A Delsarte–Yudin test of the axes through a cyclic code of length 26 and dimension 5 over GF(3) as a ground state of 1/(r² + 1) on ℝP⁵¹

N = 243 undirected axes in ℝ⁵² act as classical particles. Two at an angle θ have the distance r = sin θ. The energy E sums 1/(r² + 1) over all 29403 pairs, and E₀ is its minimum. The candidate is the axes through the sequences of length 26 over GF(3) that obey the linear recurrence with characteristic polynomial z⁵ + z⁴ + 2z³ + z² + 1, with each symbol replaced by a vertex of an equilateral triangle centred at 0 and the whole vector normalized.

Bounds are rounded outwards (lower ones down, upper ones up). Unlike other decimals, differences from a bound (also as percentages) use its printed value, and shares of the slack are rounded so that they add up.

Words that differ in w places have the inner product 1 − (3/52)w. The code is linear, and listing it gives each word's partners as 4 at w = 13, 26 at w = 14, 52 at w = 16, 52 at w = 17, 26 at w = 18, 52 at w = 19, 26 at w = 20, 4 at w = 26. For axes these inner products are squared.

With t = cos²θ, a pair has f(t) = 1/(2 − t). The zonal polynomials of ℝP⁵¹ are P₁ = (52t − 1)/51, P₂ = (1008t² − 108t + 1)/901, P₃ = (12992t³ − 3248t² + 168t − 1)/9911, … Decimals are calculated from unrounded values, and then rounded.
t | partners n | f | P₁ | P₂ | P₃
1/2704 | 52 | 2704/5407 | −1/52 | 487/456976 | −9.4674×10⁻⁵
1/676 | 26 | 676/1351 | −4/221 | 0.00093501 | −7.6536×10⁻⁵
1/169 | 52 | 169/337 | −3/221 | 0.00043978 | −1.1800×10⁻⁵
25/2704 | 52 | 2704/5383 | −9/884 | 9.7274×10⁻⁵ | 2.8845×10⁻⁵
4/169 | 26 | 169/334 | 1/221 | −0.0011005 | 0.00013410
25/676 | 26 | 676/1327 | 4/221 | −0.0017930 | 0.00014407
1/16 | 4 | 16/31 | 3/68 | −29/14416 | −1/634304
1/4 | 4 | 4/7 | 4/17 | 37/901 | 41/9911
So E/N = ½ Σ n f = 60.98158. The candidate's structure factors S_k = 1 + Σ n P_k are S₁ = 0, S₂ = 1.1886, S₃ = 1.0177, so it's a 1-design. Any configuration's S_k are sums of squares, and for h = Σ c_k P_k,
2E/N = 243c₀ − h(1) + Σ n (f − h) + Σ_(k≥1) c_k S_k.
A bound needs h ≤ f and c₁, c₂, … ≥ 0.

With S₁ = 0 the 242 partners have the mean t = 191/12584, so Jensen's inequality suggests a tangent nearby. At t = 1/50, f = 50/99 and f′ = 2500/9801, so the tangent is h = 64325/127413 + (10625/42471) P₁. The slack f − h = (2500/9801)(t − 1/50)²/(2 − t) is nonnegative on [0, 1). Hence E₀/N ≥ (243c₀ − h(1))/2 = (243 × 64325/127413 − 7400/9801)/2, and
60.9622 ≤ E₀/N ≤ 60.9816.

These bounds differ by 0.0194, which is 17% of the 0.117 saved over random positions. Of the slack, 6.6% comes from t = 1/2704, 3.0% from t = 1/676, 3.4% from t = 1/169, 2.0% from t = 25/2704, 0.1% from t = 4/169, 2.5% from t = 25/676, 2.5% from t = 1/16 and 79.9% from t = 1/4.